Conditions for an energy difference from 2-RDM bounds: 5 electrons in 7 orbitals of the radical cation of lithium acetylide

C₂HLi⁺, the radical cation of lithium acetylide (SMILES [Li]C#C, with its heavy atoms numbered from the left). It lies along z. Bond lengths in Å: Li–C2 2.08; C2–C3 1.19. We keep 5 electrons in 7 localized ROHF/cc-pVDZ orbitals of the doublet, and freeze the other 10. Filled in the mean field: 1 = σ(Li–C2), 2 = πx(C2–C3). Half filled: 3 = πy(C2–C3). Empty: 4 = py(Li), 5 = σ*(Li–C2), 6 = πx*(C2–C3), 7 = πy*(C2–C3).

H = Σ h_pq E_pq + ½ Σ (pq|rs)(E_pq E_rs − δ_qr E_ps), where E_pq = a_p†a_q + b_p†b_q, and a and b annihilate up and down electrons. Our bounds are for this finite model, defined by these rounded integrals, with h_pq = h_qp, (pq|rs) = (qp|rs) = (rs|pq) and all others zero. Repulsion integrals under 2 were replaced by their mean field. All energies are in millihartree.
h11 = −2484, h22 = −2346, h33 = −2351, h44 = −964, h55 = −1263, h66 = −2050, h77 = −2055, h15 = 289, h26 = −195, h34 = 77, h37 = −198, h47 = −27
(11|11) = 619, (11|22) = 390, (11|33) = 389, (11|44) = 207, (11|55) = 326, (11|66) = 447, (11|77) = 450, (22|22) = 494, (22|33) = 456, (22|44) = 157, (22|55) = 238, (22|66) = 491, (22|77) = 455, (33|33) = 502, (33|44) = 159, (33|55) = 237, (33|66) = 459, (33|77) = 494, (44|44) = 214, (44|55) = 193, (44|66) = 163, (44|77) = 167, (55|55) = 236, (55|66) = 256, (55|77) = 258, (66|66) = 523, (66|77) = 482, (77|77) = 524
(12|12) = 24, (13|13) = 23, (14|14) = 4, (15|15) = 55, (16|16) = 51, (17|17) = 52, (23|23) = 21, (25|25) = 5, (26|26) = 136, (27|27) = 14, (34|34) = 3, (35|35) = 5, (36|36) = 14, (37|37) = 135, (45|45) = 25, (47|47) = 2, (56|56) = 8, (57|57) = 8, (67|67) = 21
(11|15) = −116, (11|26) = 123, (11|34) = −14, (11|37) = 122, (11|47) = −6, (22|15) = −60, (22|26) = −9, (22|34) = −25, (22|37) = −7, (33|15) = −60, (33|26) = −10, (33|34) = −28, (33|37) = −13, (44|15) = 6, (44|26) = 22, (44|34) = 4, (44|37) = 23, (55|15) = −29, (55|26) = 49, (55|34) = −2, (55|37) = 48, (66|15) = −81, (66|26) = 15, (66|34) = −25, (66|37) = 12, (77|15) = −82, (77|26) = 15, (77|34) = −28, (77|37) = 18, (77|47) = −2
(12|16) = 32, (12|25) = −4, (12|56) = −10, (13|14) = 2, (13|17) = 31, (13|35) = −4, (13|45) = 9, (13|57) = −10, (14|17) = 4, (14|35) = 2, (14|45) = 9, (14|57) = 2, (15|26) = −37, (15|34) = 7, (15|37) = −36, (15|47) = 6, (16|25) = −7, (16|56) = −16, (17|35) = −7, (17|45) = 13, (17|57) = −16, (23|24) = −2, (23|67) = 18, (25|56) = 5, (26|34) = 2, (26|37) = 108, (26|47) = −10, (27|36) = 14, (27|67) = 2, (34|37) = 2, (35|45) = 4, (35|57) = 5, (37|47) = −13

Let Δ be the energy of the lowest triplet with 6 electrons less that of the lowest doublet with 5, which is the energy of attaching an electron within these orbitals. The difference of two lower bounds only estimates Δ. A rigorous window takes each lower bound against the other state's upper bound, so its width is the sum of the two gaps. Which conditions narrow it? The variational 2-RDM (two-electron reduced density matrix) lower bound, or bootstrap, is a semidefinite program. Its unknowns are the one- and two-body moments (expectation values), and it minimizes ⟨H⟩ under conditions that the true state meets. The moments that it finds, the minimizer, need not be those of any state. They can be taken real, and averaged over spin rotations and the changes of orbitals' signs that leave H unchanged. For an open shell, averaging over rotations makes the program smaller but the bound weaker. We start with the sum rules ⟨N⟩ = 5, ⟨E_pq N⟩ = 5⟨E_pq⟩ and ⟨S²⟩ = ¾ for the doublet, or ⟨N⟩ = 6, ⟨E_pq N⟩ = 6⟨E_pq⟩ and ⟨S²⟩ = 2 for the triplet, and with ⟨O†O⟩ ≥ 0 for every O that removes two electrons (the P condition), adds two (Q) or moves one (G). At each step we try further conditions, going on to larger ones, up to a limit, if none gains much. We shortlist them by their results, and from that list keep for both states the cheapest that narrows the window at least nine tenths as much as the best. Where a cost differs between the states we give the larger.

For orbital 1, say, α1 = a1†a1, β1 = b1†b1, α1′ = 1 − α1, n1 = E11, m1 = 2 − n1, q1 = n1 − 1, S1 is its spin, and z1, s1 and d1 project on zero, single and double occupation. Numbers are computed in floating point unless they are called proved. Proved bounds are rounded outwards. Unproved energies and gains can be off by 1 in their last digit, as we round them so that they add up. Working uses the printed numbers, an expectation value given without working uses the unrounded moments, and a 0 may be a small number rounded.

The upper bounds come from trial states. Their main configurations are given as the number of electrons in each orbital, with their weights rounded down.
With 5 electrons, the lowest doublet eigenvector is at −7791.627, with 2210000 95.1%, 2010020 1.7%, 2100011 1.5%, 0210002 0.26%, 0220001 0.26%, 1110110 0.25%.
With 6 electrons, the lowest triplet eigenvector is at −7891.250, with 2211000 86.0%, 2210001 8.3%, 2011020 1.5%, 2101011 1.2%, 1210101 0.37%, 0221001 0.25%.
They put Δ at −99.623.

Step 1. P, Q and G leave gaps of 20.107 and 87.452. So the difference of the two lower bounds has an error of −67.345, and the window on Δ has width 107.559.

We look at the doublet. We show a few of the moments, rounded, in units of 10⁻³. We mostly pick ones that differ a lot from the trial state's, or that a test below depends on.
moment | meaning | trial state | minimizer
m2 | holes in πx(C2–C3) | 56 | 489
q3 | excess electrons in πy(C2–C3) | −15 | 431
s3 | πy(C2–C3) singly occupied | 980 | 552
m2q3 | holes in πx(C2–C3) times excess electrons in πy(C2–C3) | −16 | 429
q3n7 | excess electrons in πy(C2–C3) times electrons in πy*(C2–C3) | −15 | −46
E73² | a pair from πy(C2–C3) to πy*(C2–C3) | 0 | −177
E62E73 | electrons from πx(C2–C3) to πx*(C2–C3) and from πy(C2–C3) to πy*(C2–C3) | −169 | −254
Against the trial state, the minimizer changes the terms of H that move no electrons by +23.55. Among the others, it saves most on moving a pair from πy(C2–C3) to πy*(C2–C3) (−23.91), then two electrons from πx(C2–C3) and πy(C2–C3) to πx*(C2–C3) and πy*(C2–C3) (−17.25).

To find the numbered tests, we scan thousands of simple inequalities at the minimizer, and pick a few that it breaks, favouring short ones with a large estimated gain.

(1) X = α3 + β3 + α7 − 1 takes integer values, so X(X − 1) ≥ 0.
⟨½X(X − 1)⟩ = ⟨1 − α3 − β3 − α7 + α3β3 + α3α7 + β3α7⟩ = 1000 − 715 − 715 − 29 + 439 + 0 + 6 = −14, which is impossible. The trial state gives 10.2. Mixing in 14/24.2 ≈ 58% of the trial state would repair it, so alone it can close at most that much of the gap.

We look at the triplet.
moment | meaning | trial state | minimizer
q3 | excess electrons in πy(C2–C3) | −12 | 699
s3 | πy(C2–C3) singly occupied | 978 | 248
m2n6 | holes in πx(C2–C3) times electrons in πx*(C2–C3) | 94 | 280
S1·S6 | spin correlation of σ(Li–C2) and πx*(C2–C3) | 1 | 35
E73² | a pair from πy(C2–C3) to πy*(C2–C3) | −1 | −300
Against the trial state, the minimizer changes the terms of H that move no electrons by +12.08. Among the others, it saves most on moving a pair from πy(C2–C3) to πy*(C2–C3) (−40.34), then two electrons from πx(C2–C3) and πy(C2–C3) to πx*(C2–C3) and πy*(C2–C3) (−39.44), then an electron from σ(Li–C2) to σ*(Li–C2) (−26.49).

(2) X = m2 − n6, or 2 less the electrons in πx(C2–C3) and πx*(C2–C3), takes integer values, so X² ≥ X.
⟨X⟩ = ⟨m2 − n6⟩ = 284 − 162 = 122
⟨X²⟩ = ⟨m2 + n6 + 2 z2 + 2 d6 − 2 m2n6⟩ = 284 + 162 + 2(29) + 2(41) − 2(280) = 26
⟨½X(X − 1)⟩ = ½(26) − ½(122) = −48, which is impossible. The trial state gives 6.

(3) The spin of σ(Li–C2) can couple to πx*(C2–C3) only while that holds one electron, and S1·S6 is −¾ in a singlet and ¼ in a triplet. So S1·S6 ≤ ¼ s6.
⟨¼ s6 − S1·S6⟩ = ¼(79) − 35 = −15.25, which is impossible. The trial state gives 3.9. So alone it can close at most 15.25/19.15 ≈ 80% of the gap.

Erdahl's T1 condition is ⟨O†O + OO†⟩ ≥ 0 for any sum O of products of three annihilators. The three-body terms cancel. T2 is like T1, but for products of a creator followed by two annihilators. Braces limit O to some orbitals. Three sets in braces give the orbitals for each of O's three factors. Doublet or quartet limits O to that spin. We can ask that a few orbitals have a positive reduced density matrix, with only the electron numbers and spins that the other orbitals can complete. Its higher moments are new unknowns, shared with any other condition on those orbitals.
A condition's cost is its number of Lagrange multipliers: one for an equation or inequality, and r(r + 1)/2 for each spin block with r rows, which makes 3724 for P, Q and G. Its gain is the rise in the bound when we add it and solve again.
To search for good orbitals for a type of condition, we estimate the gains of many choices for one state, solve with up to three of the most promising, and list the best for that state. Other candidates may just take the orbitals of a numbered test. In all we solve with 21 conditions, and list 11.
condition | cost | doublet's gain | triplet's gain | error | width
(1) alone | 1 | 0.449 | 2.528 | −65.266 | 104.582
(3) alone | 1 | 0.000 | 1.786 | −65.559 | 105.773
(2) alone | 1 | 0.096 | 2.865 | −64.576 | 104.598
density matrix of {1,6} | 15 | 0.000 | 1.786 | −65.559 | 105.773
(2) for every choice of orbitals | 21 | 0.273 | 3.507 | −64.111 | 103.779
quartet T2 on {1,2,3} | 45 | 0.000 | 0.000 | −67.345 | 107.559
quartet T2 on {2,3,6,7} | 300 | 3.193 | 0.000 | −70.538 | 104.366
T2 on {3,4,7}†{2,3}{6,7} | 378 | 1.383 | 7.221 | −61.507 | 98.955
T1 on {1,2,3,6,7} | 875 | 6.486 | 16.398 | −57.433 | 84.675
density matrix of {2,4,6,7} | 878 | 2.104 | 12.218 | −57.231 | 93.237
quartet T2 on {1,2,3,4,5} | 1275 | 0.000 | 0.000 | −67.345 | 107.559
We keep T1 on {1,2,3,6,7}, and the gaps become 13.621 and 71.054.

Step 2. The triplet has the larger gap.
moment | meaning | trial state | minimizer
q3 | excess electrons in πy(C2–C3) | −12 | 716
q4 | excess electrons in py(Li) | −94 | −726
s3 | πy(C2–C3) singly occupied | 978 | 233
S4·S6 | spin correlation of py(Li) and πx*(C2–C3) | −1 | 46
E73² | a pair from πy(C2–C3) to πy*(C2–C3) | −1 | −243

The negative eigenvalues of the whole T1 matrix, over spin orbitals, add up to −414 in those units, with most weight on products of the orbitals 145 (8%), 115 (7%), 246 (7%) and 234 (6%). Those of T2 add up to −1493, led by 4†26 (2%), 2†15 (2%), 3†15 (2%) and 7†15 (2%).

(4) X = m1 − q4 − n5, or 3 less the electrons in σ(Li–C2), py(Li) and σ*(Li–C2), takes integer values, so X² ≥ X.
⟨X⟩ = ⟨m1 − q4 − n5⟩ = 221 − (−726) − 104 = 843
⟨X²⟩ = ⟨1 + m1 + n5 + 2 z1 − s4 + 2 d5 − 2 m1q4 − 2 m1n5 + 2 q4n5⟩ = 1000 + 221 + 104 + 2(21) − 274 + 2(11) − 2(−53) − 2(159) + 2(−60) = 783
⟨½X(X − 1)⟩ = ½(783) − ½(843) = −30, which is impossible. The trial state gives 7.4.

(5) The spin of py(Li) can couple to πx*(C2–C3) only while that holds one electron. So S4·S6 ≤ ¼ s6.
⟨¼ s6 − S4·S6⟩ = ¼(137) − 46 = −11.75, which is impossible. The trial state gives 5.3.

T2′ extends T2 by letting each of its two squares add its own single annihilators, on any of the same orbitals, to O.
We solve with 28 conditions, and list 10. From a long list like this one we also drop some at random, but never the best of all for that state.
condition | cost | doublet's gain | triplet's gain | error | width
density matrix of {4,6} | 15 | 0.000 | 1.063 | −56.370 | 83.612
(4) for every choice of orbitals | 35 | 0.000 | 2.670 | −54.763 | 82.005
(5) for every choice of orbitals | 42 | 0.911 | 2.077 | −56.267 | 81.687
density matrix of {1,4,5} | 104 | 0.000 | 3.527 | −53.906 | 81.148
T2 on {1,3,4,6}†{1,6}{1,2,5} | 1200 | 0.126 | 4.165 | −53.394 | 80.384
T2′ on {1,3,4,5,6}†{1,2}{1,5,6} | 2603 | 0.394 | 4.909 | −52.918 | 79.372
T1 on {1,3,4,5,6,7} | 2695 | 0.592 | 7.421 | −50.604 | 76.662
T2 on {2,3,4,7}†{1,2,5}{1,4,6} | 2874 | 0.010 | 4.693 | −52.750 | 79.972
quartet T2 on {1,2,3,4,5,6} | 4095 | 0.412 | 0.000 | −57.845 | 84.263
all of T1 | 6958 | 2.382 | 10.631 | −49.184 | 71.662
We keep all of T1, and the gaps become 11.239 and 60.423.

Step 3. The triplet has the larger gap.
moment | meaning | trial state | minimizer
q3 | excess electrons in πy(C2–C3) | −12 | 726
s3 | πy(C2–C3) singly occupied | 978 | 225
S2·S4 | spin correlation of πx(C2–C3) and py(Li) | 1 | 48
S3·S6 | spin correlation of πy(C2–C3) and πx*(C2–C3) | 0 | 43
E73² | a pair from πy(C2–C3) to πy*(C2–C3) | −1 | −219

(6) The spin of πy(C2–C3) can couple to πx*(C2–C3) only while that holds one electron. So S3·S6 ≤ ¼ s6.
⟨¼ s6 − S3·S6⟩ = ¼(154) − 43 = −4.5, which is impossible. The trial state gives 4.6.

(7) This tests the spins and occupations of πx(C2–C3), py(Li) and πx*(C2–C3) with the T2 operators u = a4†a2a6, v = b4†b2a6 and w = b4†a2b6, writing (u,v) for ⟨u†v + vu†⟩.
(u,u) = ⟨α2α4′α6 + α2′α4α6′⟩ = ⟨α6 + α2′α4 − α2′α6 − α4α6⟩ = 97 + 33 − 53 − 59 = 18
(v,v) = ⟨β2β4′α6 + β2′β4α6′⟩ = ⟨α6 + β2′β4 − β2′α6 − β4α6⟩ = 97 + 33 − 68 − 29 = 33
(w,w) = ⟨α2β4′β6 + α2′β4β6′⟩ = ⟨β6 + α2′β4 − α2′β6 − β4β6⟩ = 97 + 65 − 68 − 59 = 35
(u,v) = ⟨a2†b4†b2a4⟩ = −32
(u,w) = ⟨a4†b6†b4a6⟩ = −29
(v,w) = ⟨−a2†b6†b2a6⟩ = 15
For O = 3u + 2v + w, (O,O) = 9(18) + 4(33) + 35 + 12(−32) + 6(−29) + 4(15) = −169, which is impossible. The trial state gives 33.

We solve with 11 conditions, and list 7.
condition | cost | doublet's gain | triplet's gain | error | width
density matrix of {3,6} | 15 | 0.509 | 0.407 | −49.286 | 70.746
(6) for every choice of orbitals | 42 | 0.971 | 0.605 | −49.550 | 70.086
T2 on {2,4,6} | 423 | 0.017 | 0.363 | −48.838 | 71.282
density matrices of {2,3,4,6} and {2,4,6,7} | 1756 | 1.078 | 2.360 | −47.902 | 68.224
T1 on {1,2,3,4,5,6} | 2695 | 0.000 | 0.000 | −49.184 | 71.662
quartet T2 on {1,2,3,4,5,6} | 4095 | 0.066 | 0.000 | −49.250 | 71.596
T2 on {2,3,4,6,7} | 9150 | 1.850 | 1.799 | −49.235 | 68.013
We keep the density matrices of {2,3,4,6} and {2,4,6,7}, and the gaps become 10.161 and 58.063.

In one more step we find no promising test that differs much from the earlier ones. We solve with 5 conditions, but the one that we would keep narrows the window by only 2%. We stop without it.

For comparison, P, Q and G would leave 11.239 and 60.423 with all of T1 at a cost of 6958, or 1.968 and 60.156 with all of T2′ at a cost of 74781.

For the member of the multiplet with Sz = S, which S₊ annihilates, instead of the average over rotations, P, Q and G alone would cost 10675 and leave an energy gap of 9.728 for the doublet and 12.750 for the triplet.

For the conditions that we kept, the Lagrange multipliers write H as a constant plus terms with nonnegative expectation values (a sum-of-squares certificate, too long to print). Rounding them and the trial states, checking in exact arithmetic and rounding the result outwards proves −7801.788 ≤ E(doublet) ≤ −7791.626 and −7949.313 ≤ E(triplet) ≤ −7891.249.
So −157.687 ≤ Δ ≤ −89.461.